Is there a gap in a weighted Fredkin chain?

Each site of an infinite chain has the states |u⟩, |d⟩, and H = Σhᵢ, where hᵢ acts on 3 consecutive sites as P₁ + P₂ + P₃, with orthogonal projectors on
P₁: |udu⟩ − 2|uud⟩
P₂: |dud⟩ − 4|udd⟩
P₃: the span of |duu⟩, |ddu⟩
Bound Δ, the infimum of the positive spectrum over all finite defects and domain walls between zero-energy states.

All bounds are rounded outwards (lower ones down, upper ones up). The percentage width comes from the printed bounds, as does the percentage after “at least”, which is rounded down.

The moves conserve the count N(d). Up to period 3, the repeating patterns on which no term acts are u and d.

Upper bounds. H maps a finite defect in such patterns only to other shapes and positions of it, and any positive level among these is at least Δ (z is the Bloch phase per step, tried at ±1). A search of hundreds of defects for low levels gave these examples:
- …ddd uuu… cannot move. On it H = 2.
- …ddd u ddd… only hops, in steps of 1. On it 17H = 34 − 4z − 4z⁻¹. At z = 1 this is 26/17.
- …uuu d uuu… only hops, in steps of 1. On it 5H = 10 − 2z − 2z⁻¹. At z = 1 this is 6/5.
- …uuu ddd… reaches more than 1000 shapes. Keeping 3, 10, 40, 200, 1000 of them, always adding the narrowest neighbour (widths up to 3, 5, 7, 9, 11), and minimizing ⟨H²⟩/⟨H⟩, which ignores zero modes, gives Δ ≤ 1.23, 1.17, 1.17, 1.17, 1.17.

On 4 sites, h₁+h₂ splits the strings on which it acts into connected classes:
uuud uudu uduu: [[4,−2,0], [−2,5,−2], [0,−2,6]]/5, eigenvalues 2/5, 1, 8/5
uudd udud: [[148,−54], [−54,22]]/85, characteristic polynomial 85x² − 170x + 4, eigenvalues (85 − 9√85)/85, (85 + 9√85)/85
uddu duud dudu: [[165,0,−20], [0,153,−34], [−20,−34,22]]/85, characteristic polynomial (x − 2)(85x² − 170x + 21), eigenvalues (85 − 8√85)/85, (85 + 8√85)/85, 2
uddd dudd ddud: [[16,−4,0], [−4,17,−4], [0,−4,18]]/17, characteristic polynomial (x − 1)(289x² − 578x + 256), eigenvalues (17 − √33)/17, 1, (17 + √33)/17
duuu (and 1 more with this spectrum): 1
dduu: 2

On 5 sites, h₁+h₂+h₃ has these lowest classes:
uuuud uuudu uuduu uduuu: [[4,−2,0,0], [−2,5,−2,0], [0,−2,10,−2], [0,0,−2,6]]/5, characteristic polynomial (x − 1)(25x³ − 100x² + 112x − 32), eigenvalues 0.439, 1, 1.28, 2.28
uuudd uudud uuddu uduud ududu: [[148,−54,0,0,0], [−54,90,0,−34,0], [0,0,233,0,−54], [0,−34,0,170,−34], [0,0,−54,−34,39]]/85, eigenvalues 0.196, 0.614, 1.94, 2.33, …
uuddd ududd uddud duudd dudud: [[148,−54,0,0,0], [−54,102,−20,0,0], [0,−20,170,0,−20], [0,0,0,233,−54], [0,0,−20,−54,27]]/85, eigenvalues 0.132, 0.751, 1.97, 2.25, …
udduu duuud duudu duduu: [[250,0,0,−20], [0,153,−34,0], [0,−34,170,−34], [−20,0,−34,107]]/85, characteristic polynomial 425x⁴ − 3400x³ + 9727x² − 11708x + 4972, eigenvalues 1.02, 1.60, 2.40, 2.98
udddd duddd ddudd dddud: [[16,−4,0,0], [−4,17,−4,0], [0,−4,34,−4], [0,0,−4,18]]/17, characteristic polynomial (x − 1)(289x³ − 1156x² + 1396x − 512), eigenvalues 0.711, 1, 1.18, 2.11
duuuu (and 1 more with this spectrum): 1

A short certificate, checked exactly, is M = 0.45{h₁,h₂} + 0.3{h₂,h₃} + 0.25{h₃,h₄} + 0.1{h₁,h₃} + 0.9{h₂,h₄} + {h₁,h₄} + ΣᵢΣ_P aᵢ(P) Pᵢ ≥ 0, where h = ΣP:
projector | a₁, a₂, a₃, a₄ | 1 − Σa
P₁ | 0.07, 0.35, 0.1, 0.15 | 0.33
P₂ | 0.3, 0.2, 0.04, 0.13 | 0.33
P₃ | 0.01, −0.01, 0.66, 0.01 | 0.33
The anticommutators have total weight 1 at each distance up to 3, as in H², and farther terms commute and have products ≥ 0. So the translates of M add up to at most H² − 0.33H, and Δ ≥ 0.33.

Lower bounds. Let εₘ be the least nonzero level of m consecutive terms with open ends. Terms more than 2 apart commute, so their products are ≥ 0, and ‖h‖ ≤ 1. Squaring the block and adding its translates, as Knabe did, then gives Δ ≥ (mεₘ − 2²)/(m − 2), which no length below makes positive. More flexibly, a semidefinite program makes Σᵢⱼhᵢhⱼ/(m − |i − j|) − γΣhᵢ/m + Y⊗1 − 1⊗Y ≥ 0 on the block, where Y acts on the excited states of m − 1 terms, within each class of strings that they connect. Over all translates Y cancels and only distant products are missing, so H² ≥ γH and Δ ≥ γ.
m | largest matrix | εₘ ≥ | in the class of | unknowns in Y | γ | seconds
3 | 5 | 0.1321 | uuddd | 24 | fails (≈ −0.059) | 0.03
4 | 9 | 0.1997 | uuuddd | 74 | 0.459 | 0.1
5 | 14 | 0.2739 | uuudddd | 230 | 0.646 | 0.2
6 | 28 | 0.3442 | uuuudddd | 762 | 0.744 | 0.5
7 | 48 | 0.4160 | uuuuddddd | 2576 | 0.935 | 6
8 | 90 | 0.4422 | uuuuuuuuud | – | not run | 0.09
9 | 165 | 0.4422 | uuuuuuuuuud | – | not run | 0.2

What mattered at m = 6. Each version of that inequality is limited by a worst block state (uncertified), whose products at distance 0, 1, … add up to about the best γ, in units of its energy. With Y = 0 it has 12, 8, 41, 17, 22, ≈0% of its energy on successive terms, whereas Y forces equal shares.
version | % of its energy in the leading parts of h | products by distance | γ
Y = 0 | P₁: 49, P₃: 49, P₂: 2 | 1.000, −0.441, −0.681, 0.319, 0.047, ≈0 | 0.244
no products beyond distance 2 | P₃: 54, P₁: 45, P₂: 1 | 1.000, −0.486, −0.572 | none
full | P₁: 52, P₃: 45, P₂: 3 | 1.000, −0.438, −0.568, 0.496, 0.165, 0.090 | 0.744

So 0.935 ≤ Δ ≤ 1.17, a width of 20% of the upper bound. The level ε₉ ≤ 0.4423, with ≈0, ≈0, ≈0, ≈0, ≈0, <1, 5, 58, 37% of its energy on successive terms, lies at least 52% below Δ: the ends put it inside the bulk gap.